Two-sided bounds on the ionization energies of methyl hydroperoxide

Methyl hydroperoxide, CH₄O₂, has the SMILES COO, whose order numbers its heavy atoms. The conformer taken has these (x, y, z) in Å: C1 (0.15, 0, 0.74), O2 (0.01, −0.77, −0.44), O3 (0.09, 0.18, −1.55), H on C1 (−0.68, 0.71, 0.86), H on C1 (0.13, −0.74, 1.55), H on C1 (1.10, 0.54, 0.76), H on O3 (−0.80, 0.07, −1.92). Ĥ is the Coulomb Hamiltonian of 8 electrons (18 more are frozen) in 8 orbitals: 10a² 11a² 12a² 13a² of Hartree–Fock (RHF) in cc-pVDZ, and the span of their 4 most occupied MP2 natural virtuals. Its rounded integrals define a finite-basis problem, not the continuum one. Energies are in eV, with totals counted from E(RHF) = −189.813 Eh. The Fock levels are 10a −16.04 (35% on C1), 11a −14.19 (33% on O3), 12a −13.35 (51% on O3), 13a −12.18 (56% on O2), 14a 12.32, 15a 17.40 (49% on H), 16a 26.48 and 17a 31.23. Percentages are uncertified weights of orbitals on atoms (all H together) and, below, of vectors in excitations i → a of the RHF determinant (only the largest are listed).

ψ is the lowest of 1764 ¹A states (in C₁). Bound the vertical ionization energies I₁ ≤ I₂ ≤ …, counted within each symmetry, to ²A states of CH₄O₂⁺ in the same orbitals, with trial spaces of up to n + 1 holes and n particles (1h, 2h1p, …) and sharp floors under higher levels. Bounds are rounded outwards. Widths are taken from the printed bounds; other table entries, intermediate steps and diagnostics use unrounded values.

As exceptions, the intervals for I + ε and comparisons between bounds come from the printed numbers. In the tables, the Ritz value θ₁ is an upper bound, and so is rounded up.

A converged Temple bound fixes ψ's energy at −1.1462. Counted from there, Ritz values θ_j are upper bounds on I_j. Let W be the Gram matrix of their residuals, with W₁₁ = σ₁². Let β_m be level m + 1, rounded down after an untimed diagonalization and proved by a Cholesky factorization, so that I_(m+1) ≥ β_m. If θ_m < β_m, the eigenvalues of the m×m matrix θ_j δ_jk − W_jk/√((β_m − θ_j)(β_m − θ_k)) are lower bounds on I₁ to I_m (Lehmann; Temple for m = 1).

²A has 2352 states, beginning with 94% 13a hole, 84% 12a hole, 84% 11a hole and 96% 10a hole, and β₁ = 12.76, β₂ = 13.96 and β₃ = 15.84. The bare 13a hole has θ = 12.178 + 1.146, and 36% of its variance is from 2h1p terms; its largest part is 7.5% 13a² → 16a. At 3h2p, θ₁ = 11.583, θ₂ = 12.806, W₁₁ = 3.734, W₂₂ = 3.019 and |W₁₂| = 0.3375. Temple gives I₁ ≥ 11.583 − 3.734/(12.76 − 11.583) ≈ 8.41. For m = 2 the diagonal is 11.583 − 3.734/2.377 = 10.01 and 12.806 − 3.019/1.154 = 10.19, and the coupling 0.3375/√(2.377×1.154) = 0.204, so I₁ ≥ 9.87 and I₂ ≥ 10.32.
space | size | ms | θ₁ | σ₁ | I₁ ≥ (m = 1) | I₁ ≥ (m = 2) | I₁ ≥ (m = 3) | I₂ without β₁ | I₃ without β₂
1h | 4 | 21 | 13.33 | 8.62 | – | – | −114 | [−33.20, 14.51] | [−16.18, 15.34]
2h1p | 68 | 18 | 12.33 | 6.34 | −80.96 | −80.39 | −21.38 | [−3.40, 13.55] | [1.05, 14.71]
3h2p | 412 | 35 | 11.59 | 1.93 | 8.41 | 9.87 | 10.68 | [11.69, 12.81] | [12.92, 14.00]
4h3p | 1176 | 290 | 11.55 | 0.867 | 10.92 | 11.23 | 11.36 | [12.51, 12.78] | [13.62, 13.98]
5h4p | 1940 | 1800 | 11.5376 | 0.190 | 11.5079 | 11.5226 | 11.5291 | [12.7598, 12.7677] | [13.9569, 13.9663]
6h5p | 2284 | 2800 | 11.5373 | 0.0488 | 11.5353 | 11.5362 | 11.5367 | [12.7665, 12.7675] | [13.9650, 13.9662]
At 3h2p, m = 3 is 3.5 times as tight as Temple.

The best bounds, including those from β, compare with Koopmans' theorem (ε is the Fock level, as rounded) as follows, for the distinct tabulated levels enclosed to within 2 eV:
state | largest part | I | width/I | Koopmans' −ε | I + ε
1 ²A | 94% 13a hole | [11.5367, 11.5373] | 0.0052% | 12.18 | [−0.6433, −0.6427]
2 ²A | 84% 12a hole | [12.7665, 12.7675] | 0.0078% | 13.35 | [−0.5835, −0.5825]
3 ²A | 84% 11a hole | [13.9650, 13.9662] | 0.0086% | 14.19 | [−0.2250, −0.2238]